The anatomy of a DQG certificate for cyclic CH₄B₂ with C–H at 1.3 Å, (8e, 10o)

The model geometry is planar C2v, with these bond lengths in Å: each B–C 1.58; B1–B2 1.51; C–H1, C–H2 1.09; B1–H3, B2–H4 1.19. Angles: H1–C–B1 154°, H3–B1–C 122°. From there C–H1 and C–H2 are set to 1.3 Å, the pieces moving rigidly. H is the Coulomb Hamiltonian of 8 electrons in the 10 natural orbitals of a ¹A₁ CASSCF/cc-pVDZ solution, with 6 inner orbitals (4 a₁, 1 b₁, 1 b₂) kept full. This finite model is defined by its integrals in double precision, and its lower bounds say nothing about the continuum.

Orbitals (C2v labels; main atomic weights; outer means beyond the valence shells):
1 (b₂): σ(B–H); H3/H4 1s 42%, B 2p 32%
2 (a₁): σ(B–H); H3/H4 1s 49%, B 2p 31%
3 (a₁): σ(C–H); H1/H2 1s 42%, C 2p 35%
4 (b₂): σ(C–H); C 2p 48%, H1/H2 1s 39%
5 (b₂): σ*(C–H); H1/H2 1s 59%, C 2p 35%
6 (a₁): σ*(C–H); H1/H2 1s 54%, C 2s 24%
7 (b₂): σ*(B–H); H3/H4 1s 49%, B 2s 28%
8 (a₁): σ*(B–H); H3/H4 1s 48%, B 2s 28%
9 (a₂): partly outer
10 (b₁): outer

The determinant Φ with occupations |2222000000⟩ lies at −89.4126 hartree. E is H's lowest singlet eigenvalue, in millihartree (mEh) from there, and −E will be called the correlation energy. Which spin and symmetry blocks of the D, Q and G conditions carry the lower bound, and which squares hold its slack?

Energy bounds are rounded outwards (lower ones down, upper ones up). The gaps and percentages that follow come from the printed numbers, except the channels' shares in Φ and Ψ, which are rounded to add up to 100%.

⟨H⟩ is linear in the one- and two-electron density matrices (the moments), so its minimum under conditions that every state obeys is a lower bound, here certified in interval arithmetic. The minimizing moments are called the optimum. With annihilators a, occupations n = a†a and their total N, ⟨B†B⟩ ≥ 0 for any linear combination B of monomials aa (D), a†a† (Q) or a†a (G). For aaa (T1) or a†aa (T2), the three-electron terms cancel in ⟨B†B + BB†⟩ ≥ 0. T2′ is ⟨B†B + CC†⟩ ≥ 0, where C is of type a†aa and B adds single annihilators to it. The moments are spin-invariant, and obey the sum rules ⟨X(N − 8)⟩ = ⟨XS_z⟩ = 0 for X = 1 or a†a. So the 8 electrons form 10 singlet and 18 triplet pairs, and the 12 holes 21 and 45. The singlet operators are P(p,q) = (a_p↑a_q↓ + a_q↑a_p↓)/√2, P(p,p) = a_p↑a_p↓ and C(p,q) = (a†_p↑a_q↑ + a†_p↓a_q↓)/√2, and the triplets are represented by R(p,q) = a_p↑a_q↑ and M(p,q) = a†_p↑a_q↓. Each condition thus splits into a singlet and a triplet channel, which are matrices with a row for each operator.

Full CI (3,620 ¹A₁ functions) gives a state Ψ with the leading weights |2222000000⟩ 0.943, |2211110000⟩ 0.013, |2220200000⟩ 0.0079, |2202020000⟩ 0.0068, |1122001100⟩ 0.0062, |1122000011⟩ 0.0030 and occupations 1.978, 1.977, 1.967, 1.961, 0.036, 0.034, 0.016, 0.015, 0.008, 0.006. Ψ proves E ≤ −86.2970 and is numerically exact, so a lower bound's gap to that is its own slack. DQG gives E ≥ −89.64 in 0.4 s, a gap of 3.343 mEh, or 3.9% of the correlation energy.

The multipliers found write H − L = Σ w B†B, with L the bound and w ≥ 0 in mEh, up to the sum rules and the spin average. So in Φ the squares add up to −L = 89.64 mEh. These are the largest, with the leading terms of each normalized B (all such details are uncertified).
block | terms of B that annihilate Φ | its other terms | w | ⟨B†B⟩ in Φ | product
G singlet A₁ | 0.48 C(2,8) − 0.47 C(3,6) + 0.46 C(4,5) + … | 0.09 C(5,4) − 0.09 C(3,3) − 0.08 C(6,3) + 0.08 C(1,1) + 0.07 C(2,2) + … | 854 | 0.023 | 19.6
G singlet A₁ | 0.54 C(3,6) + 0.49 C(2,8) − 0.48 C(1,7) + … | 0.08 C(6,3) − 0.07 C(5,4) − 0.06 C(3,3) + 0.04 C(1,1) − 0.04 C(7,1) + … | 774 | 0.014 | 10.8
G triplet A₁ | 0.57 M(3,6) − 0.51 M(4,5) + 0.34 M(10,10) + … | −0.09 M(6,3) + 0.08 M(5,4) + 0.02 M(8,2) − 0.02 M(5,1) + … | 446 | 0.015 | 6.69
D singlet A₁ | 0.62 P(10,10) + 0.62 P(9,9) + 0.33 P(8,8) + … | 0.07 P(2,2) + 0.06 P(1,1) + 0.02 P(1,4) + 0.01 P(2,3) + 0.01 P(4,4) + … | 714 | 0.0092 | 6.57
That is 49% of the sum.

In Ψ they add up to the gap, and the bound would be exact if every B annihilated Ψ. These are the largest there.
block | terms of B that annihilate Φ | its other terms | w | ⟨B†B⟩ in Ψ | product
G singlet B₂ | 0.58 C(5,6) − 0.53 C(4,3) − 0.32 C(6,5) + … | none above 0.01 | 87.5 | 0.0051 | 0.446
D triplet B₂ | 0.73 R(4,6) − 0.63 R(3,5) + 0.24 R(3,7) + … | none above 0.01 | 398 | 0.00066 | 0.263
G singlet B₂ | 0.53 C(3,4) − 0.46 C(6,5) − 0.44 C(4,6) + … | −0.04 C(6,4) + 0.04 C(5,3) + … | 276 | 0.00078 | 0.215
G singlet A₁ | 0.54 C(3,6) + 0.49 C(2,8) − 0.48 C(1,7) + … | 0.08 C(6,3) − 0.07 C(5,4) − 0.06 C(3,3) + 0.04 C(1,1) − 0.04 C(7,1) + … | 774 | 0.00023 | 0.178
That is 33% of the sum.

Each channel's share of those two sums, over all its squares before rounding, and the bound without it:
channel | rows | in Φ | in Ψ | E ≥ without it | factor on the gap
D singlet | 55 | 18% | 6% | −94.17 | ×2.36
D triplet | 45 | < 1% | 14% | −89.93 | ×1.09
Q singlet | 55 | 7% | 6% | −90.91 | ×1.38
Q triplet | 45 | < 1% | 1% | −89.66 | ×1.01
G singlet | 100 | 53% | 57% | −187.1 | ×30.2
G triplet | 100 | 22% | 16% | −95.98 | ×2.90

Without the G singlet, the optimum violates G, for example on orbitals 2 [σ(B–H)], 3 [σ(C–H)], 6 [σ*(C–H)] and 8 [σ*(B–H)]. Take B₁ = a†₆↓a₃↓, B₂ = a†₃↑a₆↑ and B₃ = a†₂↑a₈↑.
rounded mean of | Ψ | optimum
B₁†B₁ = n₃↓(1−n₆↓) = n₃↓ − n₃↓n₆↓ | 0.978 | 0.960
B₂†B₂ = (1−n₃↑)n₆↑ = n₆↑ − n₃↑n₆↑ | 0.012 | 0.039
B₃†B₃ = (1−n₂↑)n₈↑ = n₈↑ − n₂↑n₈↑ | 0.004 | 0.025
B₁†B₂ = a†₃↓a₆↓a†₃↑a₆↑ = a†₃↑a†₃↓a₆↓a₆↑ | −0.084 | −0.175
B₁†B₃ = a†₃↓a₆↓a†₂↑a₈↑ = −a†₂↑a†₃↓a₈↑a₆↓ | 0.003 | 0.130
B₂†B₃ = a†₆↑a₃↑a†₂↑a₈↑ = −a†₂↑a†₆↑a₈↑a₃↑ | −0.001 | 0.009
For B = B₁ + 3B₂ − 3B₃, the last column gives ⟨B†B⟩ = 0.960 + 9×0.039 + 9×0.025 − 6×0.175 − 6×0.130 − 18×0.009 = −0.456, against 0.618 in Ψ.

Without the G triplet, the optimum violates G, for example on orbitals 5, 6 [σ*(C–H)]. Take B₁ = a†₅↑a₅↓ and B₂ = a†₆↑a₆↓.
rounded mean of | Ψ | optimum
B₁†B₁ = (1−n₅↑)n₅↓ = n₅↓ − n₅↑n₅↓ | 0.008 | −0.002
B₂†B₂ = (1−n₆↑)n₆↓ = n₆↓ − n₆↑n₆↓ | 0.007 | −0.002
B₁†B₂ = a†₅↓a₅↑a†₆↑a₆↓ = a†₅↓a†₆↑a₆↓a₅↑ | −0.007 | −0.004
The last column's −0.002 for B₁ is already impossible, and the cross term makes it worse. For B = B₁ + B₂, ⟨B†B⟩ = −0.002 − 0.002 − 2×0.004 = −0.012, against 0.001 in Ψ.

Without the D singlet, the optimum violates D, for example on orbitals 4 [σ(C–H)] and 5 [σ*(C–H)]. Take B₁ = a₄↓a₄↑ and B₂ = a₅↓a₅↑.
rounded mean of | Ψ | optimum
B₁†B₁ = n₄↑n₄↓ | 0.972 | 0.975
B₂†B₂ = n₅↑n₅↓ | 0.010 | 0.006
B₁†B₂ = a†₄↑a†₄↓a₅↓a₅↑ | −0.090 | −0.103
In the last column the cross term's size exceeds the Cauchy–Schwarz limit √(0.975×0.006) = 0.076. For B = B₁ + 7B₂, ⟨B†B⟩ = 0.975 + 49×0.006 − 14×0.103 = −0.173, against 0.202 in Ψ.

Without the Q singlet, the optimum violates Q, for example on orbitals 3 [σ(C–H)] and 6 [σ*(C–H)]. Take B₁ = a†₆↑a†₆↓ and B₂ = a†₃↑a†₃↓.
rounded mean of | Ψ | optimum
B₁†B₁ = (1−n₆↑)(1−n₆↓) = 1 − n₆↑ − n₆↓ + n₆↑n₆↓ | 0.975 | 0.978
B₂†B₂ = (1−n₃↑)(1−n₃↓) = 1 − n₃↑ − n₃↓ + n₃↑n₃↓ | 0.009 | 0.008
B₁†B₂ = a₆↓a₆↑a†₃↑a†₃↓ = a†₃↑a†₃↓a₆↓a₆↑ | −0.084 | −0.102
In the last column the cross term's size exceeds the Cauchy–Schwarz limit √(0.978×0.008) = 0.088. For B = B₁ + 8B₂, ⟨B†B⟩ = 0.978 + 64×0.008 − 16×0.102 = −0.142, against 0.207 in Ψ.

Without the D triplet, the optimum violates D, for example on orbitals 1, 2 [σ(B–H)], 9 [partly outer] and 10 [outer]. Take B₁ = a₁₀↑a₂↑ and B₂ = a₉↑a₁↑.
rounded mean of | Ψ | optimum
B₁†B₁ = n₂↑n₁₀↑ | 0.0015 | 0.0006
B₂†B₂ = n₁↑n₉↑ | 0.0020 | 0.0004
B₁†B₂ = a†₂↑a†₁₀↑a₉↑a₁↑ | 0.0016 | 0.0010
In the last column the cross term's size exceeds the Cauchy–Schwarz limit √(0.0006×0.0004) = 0.0005. For B = B₁ − B₂, ⟨B†B⟩ = 0.0006 + 0.0004 − 2×0.0010 = −0.0010, against 0.0003 in Ψ.

Dropping a single symmetry block of G gives these lower bounds, and factors on the gap.
symmetry | rows | singlet | triplet
A₁ | 34 | −182.7 (×28.8) | −95.48 (×2.75)
A₂ | 16 | −90.15 (×1.15) | −89.66 (×1.01)
B₁ | 16 | −91.34 (×1.51) | −89.66 (×1.01)
B₂ | 34 | −107.2 (×6.25) | −91.83 (×1.66)

Adding three-index channels to DQG, one at a time:
added | rows | E ≥ | gap closed | seconds
T1 doublet | 330 | −87.314 | 70% | 1
T1 quartet | 120 | −89.26 | 11% | 0.5
T2′ doublet | 1010 | −86.3455 | 99% | 7.1
T2′ quartet | 450 | −87.181 | 74% | 1.3
all four | 1910 | −86.3454 | 99% | 11